Free energy of a sixteen-vertex model on the square lattice

Each edge of the infinite square lattice is empty (0) or carries a bond (1). A vertex has Boltzmann weight 3 with one bond; 1 with two bonds in line, two bonds at a right angle or four bonds; and is otherwise forbidden. Bound κ = lim Z^(1/N), where Z sums these weights on a rectangle of N vertices, with the outgoing edges free. The free energy per vertex is −kT ln κ.

Bounds are rounded outwards (lower ones down, upper ones up). Gaps and percentages come from the printed numbers.

Let λₙ and μₙ be the growth factors of Z per row on an open strip and on a cylinder, with rows of n vertices. Building Z column by column instead uses a matrix S that is symmetric, because the weights are mirror symmetric. Rayleigh's principle for S, with half of a strip as trial vector, gives κ^(n−m) ≥ λₙ/λₘ for even m < n, and tr Sⁿ gives κⁿ ≤ μₙ for even n (Calkin–Wilf).

Each growth factor is the top eigenvalue of a transfer matrix T, in which a row stands for the n edges that lead to the next. Rows equivalent under spatial symmetry form one class. Entry (i, j) sums the weights of all rows of class j that can follow one of class i. Rows that are forbidden, or that nothing can follow, are left out.

With no vertices a row is one free edge, so λ₀ = 2.
Strip of 1, on 0, 1: T = [7 5; 5 2], so λ₁ = (9 + 5√5)/2 ≈ 10.090.
Strip of 2, on 00, 01, 11: T = [25 32 17; 16 24 5; 17 10 2] has the characteristic factor x³ − 51x² − 153x + 2570, so λ₂ ≈ 52.972.
Cylinder of 2, joined both ways round, on 00, 01, 11: T = [19 12 11; 6 12 3; 11 6 2] has the characteristic factor x³ − 33x² + 79x + 690, so μ₂ ≈ 29.534.
Strip of 3, on 000, 001, 010, 011, 101, 111: T = [88 122 51 110 25 56; 61 50 55 72 16 17; 51 110 25 32 56 17; 55 72 16 24 17 5; 25 32 56 34 7 5; 56 34 17 10 5 2] maps (58, 36, 37, 27, 21, 20) to (15998, 9993, 10223, 7479, 5839, 5516), so 5516/20 ≤ λ₃ ≤ 5839/21. Numerically, λ₃ ≈ 276.65.
Cylinder of 3, on 000, 001, 011, 111: T = [28 99 57 36; 33 57 48 11; 19 48 23 3; 36 33 9 2] maps (24, 17, 11, 11) to (3378, 2410, 1558, 1546), so 1546/11 ≤ μ₃ ≤ 2410/17. Numerically, μ₃ ≈ 141.36.
Strip of 4, on 0000, 0001, 0010, 0011, 0101, 0110, 0111, 1001, 1011, 1111: T = [313 410 390 416 156 178 362 178 182 185; 205 266 286 152 142 181 240 61 80 56; 195 286 266 242 242 51 110 91 210 56; 208 152 242 210 80 55 72 25 72 17; 78 142 242 80 210 55 72 55 72 17; 178 362 102 110 110 25 32 185 112 17; 181 240 110 72 72 16 24 56 34 5; 178 122 182 50 110 185 112 25 32 17; 91 80 210 72 72 56 34 16 24 5; 185 112 112 34 34 17 10 17 10 2] maps (19, 12, 12, 9, 7, 9, 7, 8, 5, 5) to (27778, 17358, 17488, 12774, 10164, 13284, 9746, 11144, 7376, 7166), so 9746/7 ≤ λ₄ ≤ 13284/9. Numerically, λ₄ ≈ 1446.6.
Cylinder of 4, on 0000, 0001, 0011, 0101, 0111, 1111: T = [199 348 472 36 252 119; 87 282 192 96 176 36; 118 192 176 38 84 11; 18 192 76 138 84 11; 63 176 84 42 34 3; 119 144 44 22 12 2] maps (19, 11, 9, 6, 6, 6) to (14299, 8331, 6736, 4536, 4363, 4457), so 4363/6 ≤ μ₄ ≤ 8331/11. Numerically, μ₄ ≈ 750.71.

Each eigenvalue lies between a Rayleigh quotient and the largest ratio (Tv)ᵢ/vᵢ of a positive vector (Collatz–Wielandt), and what follows uses those enclosures unrounded, or the exact values. The table skips some odd n, takes the best m, and gives the least gap so far in ln κ over the estimated entropy, Δ ≈ 0.853 per vertex.
n | m | κ ≥ | κ ≤ | gap/Δ | time
1 | 0 | 5.0450 | – | – | <0.01 s
2 | 0 | 5.1464 | 5.4346 | 6.4% | <0.01 s
3 | 2 | 5.2224 | – | 4.7% | <0.01 s
4 | 2 | 5.2257 | 5.2345 | 0.20% | <0.01 s
5 | 4 | 5.2281 | – | 0.14% | <0.01 s
6 | 4 | 5.22829 | 5.22867 | 0.0085% | <0.01 s
8 | 6 | 5.228373 | 5.228395 | 0.00049% | <0.01 s
10 | 8 | 5.2283766 | 5.2283781 | 3.4×10⁻⁵% | <0.01 s
12 | 10 | 5.22837672 | 5.22837684 | 2.7×10⁻⁶% | 0.03 s
14 | 12 | 5.2283767267 | 5.2283767358 | 2.0×10⁻⁷% | 0.1 s

Parity matters here: λ₂/λ₁ = 5.250 exceeds κ and μ₃^(1/3) = 5.209 is below κ. In ln κ, the row n = 4 lies 0.060% of Δ below the best lower bound and 0.14% above the best upper one, whereas the naive λ₄^(1/4) = 6.167 lies 19% above the upper.

Altogether 1.6541008525 ≤ ln κ ≤ 1.6541008544. Averaging each vertex weight independently, like Pauling, gives κ ≈ 4 × 19/16 = 4.7500, whose logarithm lies 11% of Δ below the lower bound.